Raising a lower bound one operator at a time: 4 electrons in 4 orbitals of the cation [CH2+]CS

The cation C₂H₅S⁺ (SMILES [CH2+]CS, with its heavy atoms numbered from the left). Bond lengths in Å: C1–H4 1.08. We keep 4 electrons in 4 localized RHF/cc-pVDZ orbitals, and freeze the other 28. Filled in the mean field: 1 = σ(C1–H4), 2 = p(S). Empty: 3 = p(C1), 4 = σ*(C1–H4).

Let a_p and b_p remove an up and a down electron from orbital p, and E_pq = a_p†a_q + b_p†b_q. Then H = Σ h_pq E_pq + ½ Σ (pq|rs) (E_pq E_rs − δ_qr E_ps) is defined by these rounded integrals, with h_pq = h_qp and (pq|rs) = (qp|rs) = (rs|pq). Any others are set to zero. That can drop small repulsion integrals, apart from their mean field, which we add to h. With that and the rounding, this H is only a model of the active space. Energies are in millihartree.
h11 = −2104, h22 = −1387, h33 = −1496, h44 = −1167, h14 = −30, h23 = 28
(11|11) = 727, (11|22) = 180, (11|33) = 497, (11|44) = 649, (22|22) = 467, (22|33) = 192, (22|44) = 176, (33|33) = 572, (33|44) = 466, (44|44) = 644
(13|13) = 42, (14|14) = 153, (23|23) = 6, (34|34) = 26
(11|14) = 17, (11|23) = −29, (22|14) = 7, (22|23) = 26, (33|14) = 113, (33|23) = −35, (44|14) = −20, (44|23) = −26
(12|13) = −3, (12|34) = −2, (13|24) = −2, (13|34) = 29, (14|23) = −10, (24|34) = −2

E₀ is the lowest energy of this finite-basis H for 4 electrons with total spin 0. ⟨H⟩ is linear in the moments γ_pq = ⟨E_pq⟩ and Γ(pq|rs) = ⟨E_pq E_rs⟩ − δ_qr γ_ps, the spin-free one- and two-electron reduced density matrices (RDMs). As H is real, we can take the state to be real, with γ_pq = γ_qp and Γ(pq|rs) = Γ(rs|pq) = Γ(qp|sr). Minimizing ⟨H⟩ over all values of the moments that meet a chosen set of necessary conditions is a semidefinite program, and gives a lower bound (the variational 2-RDM method, or bootstrap).

Our operators are the excitations E_pq, the triplet excitations M_pq = √6 b_p†a_q, the singlet pairs S_pq = b_q a_p + b_p a_q, the triplet pairs T_pq = √6 a_q a_p, the hole pairs S† and T†, and c_p = √2 a_p and c†. The square roots only clear fractions. Averaging a state over all directions of its spin leaves γ and Γ unchanged, so we always do so, for trial states too. Then γ and Γ determine the averages of our operators' products. Normal ordering gives
⟨E_pq†E_rs⟩ = δ_pr γ_qs + Γ(qp|rs)
⟨M_pq†M_rs⟩ = 3δ_pr γ_qs − Γ(qp|rs) − 2Γ(qs|rp)
⟨S_pq†S_rs⟩ = Γ(pr|qs) + Γ(ps|qr)
⟨T_pq†T_rs⟩ = Γ(pr|qs) − Γ(ps|qr)
For holes, add 2δ_pq w_rs + 2δ_rs w_pq − δ_ps w_rq − δ_rq w_ps to each Γ(pq|rs), where w = δ − γ.

The N-representability conditions that we impose are:
- Sum rules, two for the number of electrons and one for the total spin: R = Σ γ_pp − 4, R_pq = Σ_r Γ(pq|rr) − 3γ_pq and V_pq = Σ_r Γ(pr|rq) are zero.
- Box bounds: 0 ≤ γ_pp ≤ 2, 0 ≤ Γ(pp|qq) ≤ 4, and any other γ is within ±1 and Γ within ±2.
- ⟨A†A⟩ ≥ 0 for each single operator A above.
- The square O†O has ⟨O†O⟩ ≥ 0 for every real combination O of the operators in a chosen basis, so that their moment matrix ⟨A†B⟩ is positive semidefinite. It has a block for each type of operator, and the constant 1 counts as type E. Complete blocks give the P (S, T), Q (S†, T†) and G (E, M) conditions.

This H is small enough to diagonalize, so we do that first. To make a trial state, we take the main kets of the exact lowest state, and optimize and round their amplitudes. This trial state, which we don't normalize, gives an upper bound. In its kets, pq creates the singlet pair a_p†b_q† + a_q†b_p†, and pp creates a_p†b_p†.
ψ = 500|11 22⟩ − 42|22 44⟩ − 18|22 33⟩ + 4|14 23⟩ − 3|11 33⟩ + |13 24⟩ − |14 22⟩
Its energy is U ≈ −5082.791, and its correlation energy, counted from its first ket, is 14.8. The orbitals hold 1.98, 2.00, 0.00 and 0.01 electrons, each rounded separately. By the gap we mean U minus the lower bound, and by a gain or loss a rise or fall of the lower bound. We also solve with complete blocks beforehand, and use that bound and E₀ to judge our progress and decide when to stop.

We start with the operators that come nearest to annihilating ψ, those whose ⟨A†A⟩ in ψ is under 0.2 times its average over all states with this number and spin:
Block E: all but the constant, E11, E22, E31, E32, E41 and E42
Block M: all but M31, M32, M41 and M42
Block S: all but S11, S12 and S22
Block S†: all but S33†, S34† and S44†
Block T: all but T12
Block T†: all but T34†
Block c: c3, c4
Block c†: c1†, c2†
The bound is then −5522.

At each step we look for single operators or small groups that would rule out the current minimizer, and shortlist them, mainly by cheap estimates that use ψ. We try each candidate by solving again, and keep the one that raises the bound most per operator. Those that we show or work through are picked afterwards: the winner, and a sample that favours large gains and violations. Choices are made before rounding, and ties or very near ties are broken arbitrarily. Gains, losses and computed bounds follow from the rounded gaps, so a very small gain or loss shows as zero. Moments, matrix entries, weights and other diagnostics are each rounded from unrounded values, so they can disagree in the last digits, or show as zero when small. Numbers are computed in floating point unless they are called proved. Proved bounds are rounded outwards, and the windows between them come from the printed numbers, as do percentages. By the minimizer we mean the optimal moments, taken near their analytic centre if they aren't unique.

The dual solution is a certificate: it writes ⟨H⟩ as the bound plus nonnegative terms, such as weighted squares. A term's slack is its value in ψ, so the slacks add up to the gap and show where the bound, or ψ, falls short. In a tight certificate, an operator's square can therefore have a large weight only if the operator nearly annihilates ψ. A certificate's split into squares isn't unique, so squares that we quote in different places can come from different splits. In tables, O combines the new operators, and perhaps some already in the basis, so that its square has a negative average at the minimizer.

Step 1. The gap is 439. We try 28 candidates, and show 8.
Slack in each block or other part of the certificate, leaving out any that rounds to zero: box bounds 426, single operators 5, E 3, M 2, S 1, S† 1, T† 1.
Terms with most slack, taking at most one from each block: 153(2 + Γ(14|14)) has 281; 42(2 + Γ(13|13)) has 81.
The off-diagonal moments that lower the minimizer's energy most, relative to ψ, are Γ(14|14) = −2 (−0.17 in ψ; coefficient 153 in ⟨H⟩, counting every term with this moment), Γ(11|23) = 2 (0.00 in ψ; coefficient −58 in ⟨H⟩), Γ(13|13) = −2 (−0.07 in ψ; coefficient 42 in ⟨H⟩) and Γ(14|23) = 2 (0.03 in ψ; coefficient −20 in ⟨H⟩).
add | O | ⟨O†O⟩ | in ψ | gain
E11 | E14 + 0.4 E11 | −1.0 | 0.64 | 4
E11, E41 | E14 + 0.6 E41 + 0.4 E11 | −3.1 | 1.2 | 325
E41 | E14 + 0.6 E41 | −1.7 | 0.53 | 323
M31 | M13 − M24 − M31 | −18 | 5.4 | 121
M32 | M14 − M23 + M32 | −18 | 5.9 | 26
M41 | M14 − M23 − M41 | −18 | 5.0 | 306
S11 | S33 + 0.6 S11 | −3.4 | 1.3 | 373
S33† | S11† + 0.6 S33† | −3.4 | 1.3 | 96
We keep S11, which takes a singlet pair from σ(C1–H4). To see why S44 and S11 go together, note that S44|22 44⟩ = S11|11 22⟩. These kets have amplitudes −42 and 500 in ψ, so they cancel in S44 + 0.084 S11. Its square averages to less than 0.00001 in ψ, against 0.028 for S44 alone. The new certificate has S11 in the square of S44 + 0.27 S33 + 0.12 S11 + …, with weight 312, and its cross terms with S11 supply all of the coefficient 153 of Γ(14|14) in ⟨H⟩.

Step 2. The gap is 65.9. We try 21 candidates, and show 10.
Terms with most slack: 20(2 − Γ(14|23)) has 39; 6.0(2 + Γ(23|23)) has 12; 4.0(2 − Γ(13|24)) has 8.
The minimizer has Γ(14|23) = 2 (0.03 in ψ; coefficient −20 in ⟨H⟩), γ11 = 1.98, γ33 = 0.02, Γ(14|41) = 0.00 and Γ(23|32) = 0.00. For O = E23 − 0.6 E41,
⟨O†O⟩ = [γ33 + Γ(23|32)] + 0.36[γ11 + Γ(14|41)] − 1.2Γ(14|23) = 0.02 + 0.71 − 2.40 = −1.67, against 0.68 in ψ.
Adding E41 would constrain Γ(14|23), whose box-bound term has slack 39. It gains 38.7.
Other candidates:
add | O | ⟨O†O⟩ | in ψ | gain
E11, E32, E41 | E23 + 0.6 E32 − 0.5 E11 − 0.4 E41 | −5.2 | 2.0 | 52.9
E22 | E23 − 0.4 E22 | −1.0 | 0.64 | 1.7
E32 | E23 + 0.6 E32 | −1.7 | 0.71 | 49.9
M31 | M24 + 0.6 M31 | −5.1 | 2.1 | 35.7
M32 | M14 − M23 + M32 | −18 | 5.9 | 24.6
S12 | S34 − 0.8 S12 | −5.1 | 1.2 | 17.8
S33† | S22† + 0.6 S33† | −3.4 | 1.4 | 15.0
S34† | S12† − 0.8 S34† | −5.1 | 1.2 | 16.8
T12 | T13 − 0.4 T12 | −1.4 | 1.0 | 1.8
We keep E32, which moves an electron from p(S) to p(C1). The new certificate has E32 in the square of E14 − 0.3 E23 − 0.11 E32 + 0.1 E33 + …, with weight 89, and its cross terms with E32 supply all of the coefficient −20 of Γ(14|23) in ⟨H⟩.

Step 3. The gap is 16.03. We try 18 candidates.
Terms with most slack: 4.0(2 − Γ(13|24)) has 8.0; the square of E14 − 0.3 E23 − 0.11 E32 + 0.1 E33 + … with weight 89 has 3.0.
Off the diagonal, the energy is lowered most by Γ(13|24) = 2 (−0.01 in ψ; coefficient −4 in ⟨H⟩), Γ(14|14) = −0.21 (−0.17 in ψ; coefficient 153 in ⟨H⟩), Γ(13|13) = −0.20 (−0.07 in ψ; coefficient 42 in ⟨H⟩) and Γ(14|23) = 0.20 (0.03 in ψ; coefficient −20 in ⟨H⟩).
As a check, we then solve for each operator not yet in block E, with these gains: the constant → 0.02; E11 → 0.01; E22 → 0.02; E31 → 9.48; E41 → 2.96; E42 → 7.94.
And for each not yet in block M: M31 → 10.49; M32 → 7.68; M41 → 8.42; M42 → 8.73.
And for each not yet in block S: S12 → 8.69; S22 → 0.12.
And for each not yet in block S†: S33† → 1.51; S34† → 7.63; S44† → 2.72.
And for each not yet in block T: T12 → 6.89.
And for each not yet in block T†: T34† → 6.89.
The best of these is also the best of our candidates. We keep M31, which moves an electron from σ(C1–H4) to p(C1) and flips its spin. Note that M13|22 33⟩ = −M31|11 22⟩. These kets have amplitudes −18 and 500 in ψ, so they cancel in M13 − 0.036 M31. Its square averages to 0.00038 in ψ, against 0.0081 for M13 alone. The new certificate has M31 in the square of M13 − 0.62 M43 − 0.47 M24 − 0.09 M31 + …, with weight 48, and its cross terms with M31 supply all of the coefficient −4 of Γ(13|24) in ⟨H⟩.

Step 4. The gap is 5.54. We try 15 candidates, and show 10.
Slack by part: E 2.0, M 2.6, S 0.7, S† 0.2.
Terms with most slack: the square of M12 − 0.43 M43 − 0.42 M24 + 0.37 M13 + … with weight 35 has 1.9; the square of E14 − 0.5 E23 + 0.3 E33 − 0.11 E32 + … with weight 56 has 1.9.
The minimizer has Γ(13|24) = 0.15 (−0.01 in ψ; coefficient −4 in ⟨H⟩) and Γ(14|14) = −0.20 (−0.17 in ψ; coefficient 153 in ⟨H⟩). For A = M14, B = M23 and C = M41,
⟨A†A⟩ = 3γ44 − 2Γ(11|44) − Γ(14|41) = 0.04
⟨A†B⟩ = −2Γ(12|34) − Γ(14|32) = −0.010, ⟨B†B⟩ = 3γ33 − 2Γ(22|33) − Γ(23|32) = 0.01
⟨A†C⟩ = −3Γ(14|14) = 0.61, ⟨B†C⟩ = −2Γ(13|24) − Γ(14|23) = −0.45, ⟨C†C⟩ = 3γ11 − 2Γ(11|44) − Γ(14|41) = 5.93
So O = A − B − 0.2C has ⟨O†O⟩ = −0.12, against 0.078 in ψ.
Adding M41 gains 1.24.
Other candidates:
add | O | ⟨O†O⟩ | in ψ | gain
E41 | E14 − 0.1 E32 + 0.1 E41 | −0.016 | 0.015 | 2.34
E42 | E13 − 0.1 E42 | −0.0085 | 0.024 | 0.11
M32 | M23 − 0.1 M32 | −0.025 | 0.053 | 0.18
M32, M41 | M14 − M23 − 0.2 M41 + 0.1 M32 | −0.25 | 0.13 | 1.31
S12 | S34 − 0.1 S12 | −0.035 | 0.016 | 0.33
S22 | S33 + 0.1 S22 + 0.05 S11 | −0.020 | 0.036 | 0.26
S33† | S22† + 0.1 S33† | −0.020 | 0.035 | 0.48
S33†, S44† | S11† + 0.1 S33† + 0.1 S44† | −0.035 | 0.018 | 2.81
S34† | S12† − 0.15 S34† | −0.018 | 0.039 | 0.05
We keep E41, which moves an electron from σ(C1–H4) to σ*(C1–H4). Note that E14|22 44⟩ = E41|11 22⟩. These kets have amplitudes −42 and 500 in ψ, so they cancel in E14 + 0.084 E41. Its square averages to 0.00041 in ψ, against 0.014 for E14 alone. The new certificate has E41 in the square of E14 + 0.16 E33 + 0.09 E41 − 0.05 E44 + …, with weight 260, and its cross terms with E41 supply 48 of the coefficient 153 of Γ(14|14) in ⟨H⟩.

Step 5. The gap is 3.20. We try 14 candidates, and show 9.
Terms with most slack: the square of M34 + 0.77 M43 + 0.69 M12 − 0.49 M21 + … with weight 24 has 1.0; the square of E23 − 0.67 E14 − 0.18 E33 + 0.12 E32 + … with weight 26 has 0.6.
(a) The minimizer has Γ(23|23) = −0.22 (−0.01 in ψ; coefficient 6 in ⟨H⟩), Γ(22|22) = 1.967 (2.000 in ψ), γ22 = 1.983, γ33 = 0.02 and Γ(33|33) = 0.01. For O = S22† + 0.1 S33†,
⟨O†O⟩ = [4 − 4γ22 + 2Γ(22|22)] + 0.01[4 − 4γ33 + 2Γ(33|33)] + 0.4Γ(23|23) = 0.002 + 0.039 − 0.088 = −0.047, against 0.035 in ψ.
Adding S33† gains 1.13.
(b) The minimizer has Γ(14|14) = −0.181 (−0.167 in ψ; coefficient 153 in ⟨H⟩). For A = S11† and B = S44†,
⟨A†A⟩ = 4 − 4γ11 + 2Γ(11|11) = 0.018
⟨A†B⟩ = 2Γ(14|14) = −0.36, ⟨B†B⟩ = 4 − 4γ44 + 2Γ(44|44) = 3.97
So O = A + 0.1B has ⟨O†O⟩ = −0.014, against 0.0062 in ψ.
Adding S44† gains 0.91.
Gains from other candidates: E31 → 0.91; M32 → 0.55; M32 and M41 → 0.90; M41 → 0.39; M42 → 0.17; S12 → 0.17; S22 → 0.70.
We keep S33†, which puts a singlet pair into p(C1).

Step 6. The gap is 2.068. We try 12 candidates, and show 6.
Terms with most slack: the square of M13 − 0.71 M43 − 0.57 M34 − 0.37 M24 + … with weight 41 has 0.5; the square of T23 − 0.37 T14 with weight 38 has 0.28; the square of T14† − 0.37 T23† with weight 38 has 0.28.
(a) The minimizer has Γ(13|24) = 0.17 (−0.01 in ψ; coefficient −4 in ⟨H⟩). For A = M14, B = M23 and C = M41,
⟨A†A⟩ = 3γ44 − 2Γ(11|44) − Γ(14|41) = 0.043
⟨A†B⟩ = −2Γ(12|34) − Γ(14|32) = 0.003, ⟨B†B⟩ = 3γ33 − 2Γ(22|33) − Γ(23|32) = 0.024
⟨A†C⟩ = −3Γ(14|14) = 0.53, ⟨B†C⟩ = −2Γ(13|24) − Γ(14|23) = −0.38, ⟨C†C⟩ = 3γ11 − 2Γ(11|44) − Γ(14|41) = 5.95
So O = A − B − 0.1C has ⟨O†O⟩ = −0.062, against 0.0015 in ψ.
Adding M41 gains 0.382.
(b) The minimizer has Γ(13|13) = −0.12 (−0.07 in ψ; coefficient 42 in ⟨H⟩). For A = S11†, B = S44† and C = S33†,
⟨A†A⟩ = 4 − 4γ11 + 2Γ(11|11) = 0.017
⟨A†B⟩ = 2Γ(14|14) = −0.35, ⟨B†B⟩ = 4 − 4γ44 + 2Γ(44|44) = 3.97
⟨A†C⟩ = 2Γ(13|13) = −0.23, ⟨B†C⟩ = 2Γ(34|34) = 0.02, ⟨C†C⟩ = 4 − 4γ33 + 2Γ(33|33) = 3.96
So O = A + 0.1B + 0.06C has ⟨O†O⟩ = −0.026, against 0.0036 in ψ.
Adding S44† gains 1.744.
(c) The minimizer has Γ(13|24) = 0.169 (−0.01 in ψ; coefficient −4 in ⟨H⟩), γ11 = 1.98, γ44 = 0.016, Γ(13|31) = −0.01 and Γ(24|42) = −0.012. For O = E24 − 0.1 E31,
⟨O†O⟩ = [γ44 + Γ(24|42)] + 0.01[γ11 + Γ(13|31)] − 0.2Γ(13|24) = 0.0040 + 0.0197 − 0.0338 = −0.0101, against 0.021 in ψ.
Adding E31 gains 0.716.
Gains from other candidates: M42 → 0.219; S12 → 0.147; S34† → 0.003.
We keep S44†, which puts a singlet pair into σ*(C1–H4). Note that S11†|22 44⟩ = S44†|11 22⟩. These kets have amplitudes −42 and 500 in ψ, so they cancel in S11† + 0.084 S44†. Its square averages to 0.0052 in ψ, against 0.033 for S11† alone. The new certificate has S44† in the square of S11† + 0.09 S44† + 0.03 S33† + …, with weight 167, and its cross terms with S44† supply 57 of the coefficient 153 of Γ(14|14) in ⟨H⟩.

Step 7. The gap is 0.324. We try 13 candidates, and show 7.
Slack by part: E 0.079, M 0.153, S 0.048, S† 0.038, T 0.003, T† 0.003.
Terms with most slack: the square of M24 − 0.53 M13 + 0.18 M43 + 0.06 M34 + … with weight 41 has 0.13; the square of E14 + 0.17 E33 + 0.09 E41 − 0.04 E23 + … with weight 352 has 0.08; the square of S14 − 0.22 S23 + 0.08 S33 + … with weight 140 has 0.043.
(a) The minimizer has Γ(13|24) = 0.12 (−0.01 in ψ; coefficient −4 in ⟨H⟩). For A = M23, B = M14 and C = M41,
⟨A†A⟩ = 3γ33 − 2Γ(22|33) − Γ(23|32) = 0.001
⟨A†B⟩ = −2Γ(12|34) − Γ(14|32) = −0.003, ⟨B†B⟩ = 3γ44 − 2Γ(11|44) − Γ(14|41) = 0.044
⟨A†C⟩ = −2Γ(13|24) − Γ(14|23) = −0.28, ⟨B†C⟩ = −3Γ(14|14) = 0.51, ⟨C†C⟩ = 3γ11 − 2Γ(11|44) − Γ(14|41) = 5.95
So O = A − 0.8B + 0.1C has ⟨O†O⟩ = −0.044, against 0.0060 in ψ.
Adding M41 gains 0.163.
(b) The minimizer has Γ(13|24) = 0.12 (−0.01 in ψ; coefficient −4 in ⟨H⟩). For A = M13, B = M24, C = M31 and D = M42,
⟨A†A⟩ = 3γ33 − 2Γ(11|33) − Γ(13|31) = 0.0139
⟨A†B⟩ = −2Γ(12|43) − Γ(13|42) = −0.0028, ⟨B†B⟩ = 3γ44 − 2Γ(22|44) − Γ(24|42) = 0.0075
⟨A†C⟩ = −3Γ(13|13) = 0.198, ⟨B†C⟩ = −Γ(13|24) − 2Γ(14|23) = −0.186, ⟨C†C⟩ = 3γ11 − 2Γ(11|33) − Γ(13|31) = 5.95
⟨A†D⟩ = −Γ(13|24) − 2Γ(14|23) = −0.186, ⟨B†D⟩ = −3Γ(24|24) = −0.002, ⟨C†D⟩ = −2Γ(12|43) − Γ(13|42) = 0.00, ⟨D†D⟩ = 3γ22 − 2Γ(22|44) − Γ(24|42) = 5.95
So O = A − B − 0.06C + 0.03D has ⟨O†O⟩ = −0.0033, against 0.0044 in ψ.
Adding M42 gains 0.062.
Gains from other candidates: E31 → 0.147; E42 → 0.042; M32 → 0.001; S12 → 0.144; S34† → 0.148.
We keep M41, which moves an electron from σ(C1–H4) to σ*(C1–H4) and flips its spin. Note that M14|22 44⟩ = −M41|11 22⟩. These kets have amplitudes −42 and 500 in ψ, so they cancel in M14 − 0.084 M41. Its square averages to 0.00003 in ψ, against 0.042 for M14 alone. The new certificate has M41 in the square of M14 − 0.53 M33 − 0.35 M23 − 0.09 M41 + …, with weight 21, and its cross terms with M41 supply −2.6 of the coefficient −4 of Γ(13|24) in ⟨H⟩.

With 7 operators added, the bound is −5082.952 and the gap is 0.161. We stop here, because little is left to gain in this way.

Gains from completing one block: E → 0.084; M → 0.024; S → 0.013; S† → 0.006; T → 0.000; T† → 0.000.
Completing every block, which gives all of P, Q and G, would leave a gap of 0.062. Adding the T1 and T2 conditions as well, ⟨O†O + OO†⟩ ≥ 0 for every cubic O, would leave 0.013.

A cheaper search takes the candidate with the highest score per operator at each step, without trying the others. Let −v be the lowest eigenvalue that the candidate's block would have at the minimizer, and s the average in ψ of that eigenvector's square. To offset the factors √6, we divide the violations in blocks M, T and T† by 3 before comparing them. From the same start, each score picks up to 7 operators, and stops sooner if it finds no candidate that fits. These are its picks, and the gap after each:
By the violation v: S11 → 65.9; S12 → 48.1; S33† → 34.9; E41 → 3.86; S44† → 1.374; E32 → 0.231; M41 → 0.197.
By the relative violation v/(v + s): S12 → 419; S11 → 48.1; S44† → 45.5; E32 → 4.85; E31 → 3.80; M41 → 3.61; S33† → 2.715.
By their product v²/(v + s): S11 → 65.9; S12 → 48.1; S33† → 34.9; E41 → 3.86; S44† → 1.374; E32 → 0.231; M41 → 0.197.
The search above left 0.161 after 7 operators.

For a proof in whole numbers, we take the conditions that we chose, and leave out operators or split blocks wherever that loses little. We then search for whole numbers near their sum-of-squares certificate for 400⟨H⟩, by lattice reduction and simulated annealing, having found nothing good enough for 100⟨H⟩. Each Gram matrix Z below is given by its lower triangle. It is positive semidefinite, since in Gaussian elimination every pivot is positive, and so Σ Z_AB ⟨A†B⟩ ≥ 0.

E21: 14733
E24: 8226 10073
E43: 8994 4119 5696
E34: −6738 −3335 −4203 3126
E12: −1657 −663 −1074 786 207
Pivots: 14733, 5480, 57, 4.6, 1.2

E14: 134417
E41: 11611 1003
E33: 11220 969 944
E23: −9051 −782 −760 620
E32: −2431 −210 −203 164 44
Pivots: 134417, 0.04, 6.5, 5.3, 0.02

M43: 10606
M13: −9068 8338
M24: 3901 −5094 7319
M21: −121 −1336 4624 3768
M34: 4303 −3558 1195 −361 1773
M12: −809 669 −221 75 −333 65
M31: 412 −386 258 81 160 −30 18
Pivots: 10606, 585, 597, 30, 1.2, 1.3, 0.0007

M33: 43936
M22: 34468 27739
M44: 20845 15957 12133
M14: −3750 −253 −3944 11296
M23: 375 −702 −2090 −2921 5601
M41: 511 161 430 −1021 271 93
Pivots: 43936, 699, 2019, 424, 198, 0.001

S14: 45460
S44: −13356 22603
S33: 1081 10950 6979
S23: −14012 3644 −658 4352
S11: −685 2198 1194 159 224
Pivots: 45460, 18679, 156, 11, 0.01

S11†: 67704
S22†: 941 58801
S23†: −2808 9422 1652
S44†: 5765 0 −252 491
S33†: 2427 518 −23 206 91
Pivots: 67704, 58788, 13, 0.0007, 0.003

T23†: 54358
T14†: −7210 958
Pivots: 54358, 1.7

Sum rules: −297380 R + 99301 R11 + 23912 R14 − 19635 R22 − 20200 R23 + 116211 R33 + 136587 R44 − 89757 V11 − 7572 V14 + 78650 V22 − 900 V23 + 114913 V33 − 17576 V44
Subtract the averages of all these from 400⟨H⟩. For example, these coefficients of 400⟨H⟩ split as follows:
γ14: −24000 = 16452 (E) + 31284 (M) − 71736 (sum rules)
Γ(11|14): 13600 = −2740 (S) + 16340 (sum rules)
Γ(13|13): 16800 = 2316 (M) + 4776 (S) + 9708 (S†)
Γ(14|14): 61200 = 23222 (E) + 6126 (M) + 8792 (S) + 23060 (S†)
Γ(14|22): 5600 = −18312 (M) + 23912 (sum rules)
Γ(14|23): −8000 = −6426 (E) − 1574 (M)
Γ(23|23): 2400 = 328 (E) + 2072 (S†)
Γ(34|34): 10400 = −8406 (E) − 25818 (M) + 43800 (S) + 824 (S†)
The remainder is −2033068 − 58γ22 + 72Γ(11|44) + 50Γ(33|44), which by the box bounds is at least −2033184.
So E₀ ≥ −2033184/400. The computed bound was −5082.952, so this shorter proof gives up 0.008.

With the trial state, we have proved −5082.960 ≤ E₀ ≤ −5082.790, a window of 0.170, or 1.1% of ψ's correlation energy. Our earlier diagonalization gave E₀ ≈ −5082.803, so the lower bound is off by 0.157 and the upper by 0.013.